A spin glass with unequal bonds on the square lattice, repeating every 36 sites

The infinite square lattice consists of the integer points (x, y), with metric R² = x² + y². Spins σ = ±1 have H = −Σ J σσ′, with bonds on the pairs at R² = 1. The couplings have periods (6,0) and (0,6). Counting x from 0 along each row, the rows y = 0 to 5 of a cell are abcdef, ghijkl, mnopqr, stuvwx, yzABCD, FGKLMN. Two letters name a bond, which may cross into the next cell. Unless listed, J = 1.

Sample 1: J = −1 on bc, eM, hi, jk, lr, mn, ms, nt, ou, pq, qw, rx, sx, uA, vw, wC, yD, zG, AK, BL, CM; J = 2 on ab, ci, cK, fl, sy, tz, yz, FG; J = −3 on af, ag, gm, kl, zA, AB, CD, FN; J = 3 on bh, cd, dj, fN, hn, mr, op, pv, qr, vB, xD, yF, DN, GK, KL.
Sample 2: J = −1 on cd, ef, io, lr, wx, zA, BC; J = −2 on kl, yD; J = 2 on af, ci, cK, dj, ek, fN, gh, ij, mr, ms, sy, uA, vB, yF, zG, AB; J = −3 on bG; J = 3 on ag, eM, hi, st, xD, yz, BL, FG, MN.
Sample 3: J = −1 on af, ci, dj, dL, eM, hi, jk, mr, op, st, tz, wx, xD, zG, FG, MN; J = −2 on gl, uv, BL; J = 2 on ab, cK, gh, hn, kq, pq, qw, sx, yF, AK, CD; J = −3 on ag, de, no; J = 3 on fN, gm, jp, ms, nt, sy, FN, LM.
Sample 4: J = −1 on ek, io, jp, mn, no, op, qr, vw, yz, zA, zG, AB, BC, CM; J = −2 on af, rx, MN; J = 2 on ab, bh, ef, ij, mr, sy, vB, xD, AK; J = −3 on eM, hn, kl, yD, GK, LM; J = 3 on bG, cd, gh, pq, wx, BL.

Bound each sample's ground-state energy per cell, E₀, over all configurations of the infinite lattice.

Per cell, E = −S + 2W, where S is the sum of the strengths |J|, and W is that sum over the broken (positive) terms. A loop with a negative product of J is frustrated: it must break a bond. If such loops are weighted so that those through each term add to at most its strength, their total weight is at most W. Those tried here repeat no letter, and loops must close in the infinite lattice.

Sample 1 has S = 126. Its shortest candidates have 4 terms (ABLK, abhg, bcKG, deML, dekj, efNM, eflk, hion, mnts, mrxs, opvu, pqwv, yzGF, zAKG), and the best weights give W ≥ 10. Breaking bc, de, ef, gh, hi, ms, ou, pq, zG, BL in every cell would pay for these, but gives abhnmg no break. Allowing up to 6, 8 terms (52, 184 candidates) gives 23/2, 12.
The certificate puts weight 1 on abhg, bcKG, dekj, efNM, hion, mrxs, opvu, pqwv, yzGF, abhnmg, ABCMLK, yzABLKGF. So E₀ ≥ −126 + 2·12 = −102.
Setting σ = −1 only on b, f, g, h, l, n, w, x, A, D, M, N breaks ab, bG, ef, jk, ms, no, ou, pq, zG, BL, LM, so W = 12 and E₀ = −102. The shortest loops proved 83% of W.

Sample 2 has S = 110. Its shortest candidates have 4 terms (BCML, abGF, bcKG, cdLK, cdji, efNM, glrm, hion, ijpo, qrxw, sxDy, tuAz, vwCB, wxDC, yDNF, zAKG), and the best weights give W ≥ 11. Breaking ab, bc, cd, ef, gl, io, sx, wx, zA, BC, DN in every cell would pay for these, but gives aghbGF no break. Allowing up to 6, 8 terms (56, 186 candidates) gives 25/2, 13.
The certificate puts weight 1 on abGF, cdji, efNM, glrm, ijpo, qrxw, sxDy, yDNF, BCML, bhicKG, eklfNM, bcKAutzG, mnouAzys. So E₀ ≥ −110 + 2·13 = −84.
Setting σ = +1 only on b, l breaks ab, bc, bh, cd, ef, fl, gl, io, wx, yD, zA, BC, so W = 13 and E₀ = −84. The shortest loops proved 85% of W.

Sample 3 has S = 108. Its shortest candidates have 4 terms (ABLK, BCML, CDNM, abGF, abhg, afNF, aflg, cdLK, deML, dekj, ijpo, jkqp, mnts, mrxs, nout, qrxw, sxDy, tuAz, uvBA, zAKG), and the best weights give W ≥ 13. Breaking af, bh, bG, dL, ij, jk, mn, ou, rx, xD, zA, AB, CM in every cell would pay for these, but gives abcihg no break. Allowing up to 6, 8 terms (58, 182 candidates) gives 29/2, 15.
The certificate puts weight 1 on abhg, abGF, aflg, cdLK, dekj, ijpo, mnts, nout, uvBA, zAKG, BCML, klrxwq, sxDNFy, ghntzysm, mrqwCDys. So E₀ ≥ −108 + 2·15 = −78.
Setting σ = −1 only on b, c, d, g, h, m, n, t, u, A, G, K, L, M breaks ab, af, dL, jk, ms, op, ou, wx, xD, zA, AB, CM, so W = 15 and E₀ = −78. The shortest loops proved 87% of W.

Sample 4 has S = 108. Its shortest candidates have 4 terms (ABLK, BCML, afNF, aflg, bcKG, dekj, hion, ijpo, jkqp, mnts, mrxs, nout, opvu, pqwv, stzy, sxDy, tuAz, uvBA, yDNF, zAKG), and the best weights give W ≥ 12. Breaking ag, bc, io, jk, nt, pv, sx, yz, zA, AB, BC, FN in every cell would pay for these, but gives abhglf no break. Allowing up to 6 terms (50 candidates) gives 13.
The certificate puts weight 1 on aflg, afNF, dekj, ijpo, nout, pqwv, stzy, sxDy, uvBA, zAKG, BCML, bhicKG, bcdLKG. So E₀ ≥ −108 + 2·13 = −82.
Setting σ = +1 only on a, b, g, h, l, m, o, r, s, y, F, G, M breaks bc, ek, fl, hi, jp, ou, st, sx, vw, zA, AB, BC, FN, so W = 13 and E₀ = −82. The shortest loops proved 92% of W.

All this took 0.5 s, with the cell's loops already listed.